Hydrogen in a spherical cavity: Temple and Lehmann bounds

In atomic units, H = −½∇² − 1/r acts in the 3D continuum region r < 1, with ψ = 0 at r = 1. Enclose E, the lowest level with ℓ = 0. Levels are counted within that sector.

Bounds, including intermediate ones, are rounded outwards (lower ones down, upper ones up). Gaps and percentages come from the printed numbers.

If E < ρ ≤ E₂, the second level, then (H − E)(H − ρ) ≥ 0. That gives Temple's E ≥ ⟨H⟩ − variance/(ρ − ⟨H⟩) whenever ⟨H⟩ < ρ. Removing the wall at r = 1 lowers every level, to the Coulomb level n = 2, so E₂ ≥ −1²/(2·2²) = −0.1250. A share 0.16 of the kinetic energy holds −1/r above its level n = 1, −0.5/0.16. The other 0.84 sees the empty cavity, whose second level exceeds 19.73, so E₂ ≥ 0.84·19.73 − 0.5/0.16 ≥ 13.44. The tangent 1/r ≤ (3/32)/r² + 8/3 turns the empty cavity's Bessel order 1/2 into 1/4. That function's second positive zero exceeds 5.906, so E₂ ≥ 5.906²/2 − 8/3 ≥ 14.77. Rounding down, take ρ = 14.

Put r = x and write the radial function as f(x). On 0 < x < 1,
  Hf = [−x f″ − 2f′ − 2f]/(2x).
The measure is x² dx, and f needs f(1) = 0. The first three basis functions are
  f₁ = 1 − x,  Hf₁ = 1
  f₂ = x − x²,  Hf₂ = −1/x + 2 + x
  f₃ = x² − x³,  Hf₃ = −3 + 5x + x²
i, j | ⟨fᵢ, fⱼ⟩ | ⟨fᵢ, Hfⱼ⟩ | ⟨Hfᵢ, Hfⱼ⟩
1, 1 | 1/30 | 1/12 | 1/3
1, 2 | 1/60 | 1/20 | 5/12
2, 2 | 1/105 | 1/20 | 13/15
1, 3 | 1/105 | 1/30 | 9/20
2, 3 | 1/168 | 17/420 | 9/10
3, 3 | 1/252 | 31/840 | 233/210

Alone, f₁ has ⟨H⟩ = 5/2 ≈ 2.5000 and variance 3.750. Subtracting 3.750/11.5 ≈ 0.3261 gives E ≥ 2.173.
The 2×2 secular equation ε² − 20ε + 42 = 0 has roots 2.3843 and 17.616 (rounded up), so E ≤ 2.3843. Lehmann's vector, which maximizes the Temple bound, is near
  f = 5f₁ − 2f₂ = 5 − 7x + 2x²,
  Hf = 2/x + 1 − 2x,
with ⟨H⟩ = 539/226 ≈ 2.3850 and variance 0.75446. Subtracting 0.75446/11.615 ≈ 0.0650 gives E ≥ 2.3200.
The 3×3 secular equation 2ε³ − 133ε² + 1932ε − 3864 = 0 has roots 2.3742, 17.425 and 46.702 (rounded up), so E ≤ 2.3742. Lehmann's vector is near
  f = 20f₁ − 7f₃ = 20 − 20x − 7x² + 7x³,
  Hf = 41 − 35x − 7x²,
with ⟨H⟩ = 9291/3910 ≈ 2.37621 and variance 0.03442. Subtracting 0.03442/11.62 ≈ 0.00296 gives E ≥ 2.37325.

More polynomials close the gap, which is given relative to Δ = E₂ − E ≈ 14.2:
functions | Ritz upper | Temple with Ritz's vector | Lehmann lower | gap/Δ | seconds
1 | 2.51 | 2.17 | 2.17 | 0.024 | 0.04
2 | 2.385 | 2.319 | 2.320 | 0.0046 | 0.003
3 | 2.37419 | 2.37140 | 2.37333 | 6.1e-5 | 0.003
4 | 2.373993 | 2.373941 | 2.373967 | 1.8e-6 | 0.005
6 | 2.3739908662 | 2.3739908611 | 2.3739908639 | 1.6e-10 | 0.007

The lower bound that each floor gives, with three functions (the last is min Hψ/ψ for a polynomial with one node):
floor | ρ | Lehmann
free atom | −0.125 | no bound
shared kinetic energy | 13.44 | 2.373206
inverse-square tangent | 14.77 | 2.373510
local energy | 16.5 | 2.373895
At ρ = 14, raising the lower bound from 2.37333 to 2.3739908639 closes 77% of the 3-function gap.

Local-energy bounds on the lowest level at four values of ℓ:
ℓ | lower | upper
0 | 2.373 | 2.374
1 | 8.223 | 8.224
2 | 14.967 | 14.968
3 | 22.895 | 22.896
So E lies below every level of ℓ = 1, 2 and 3.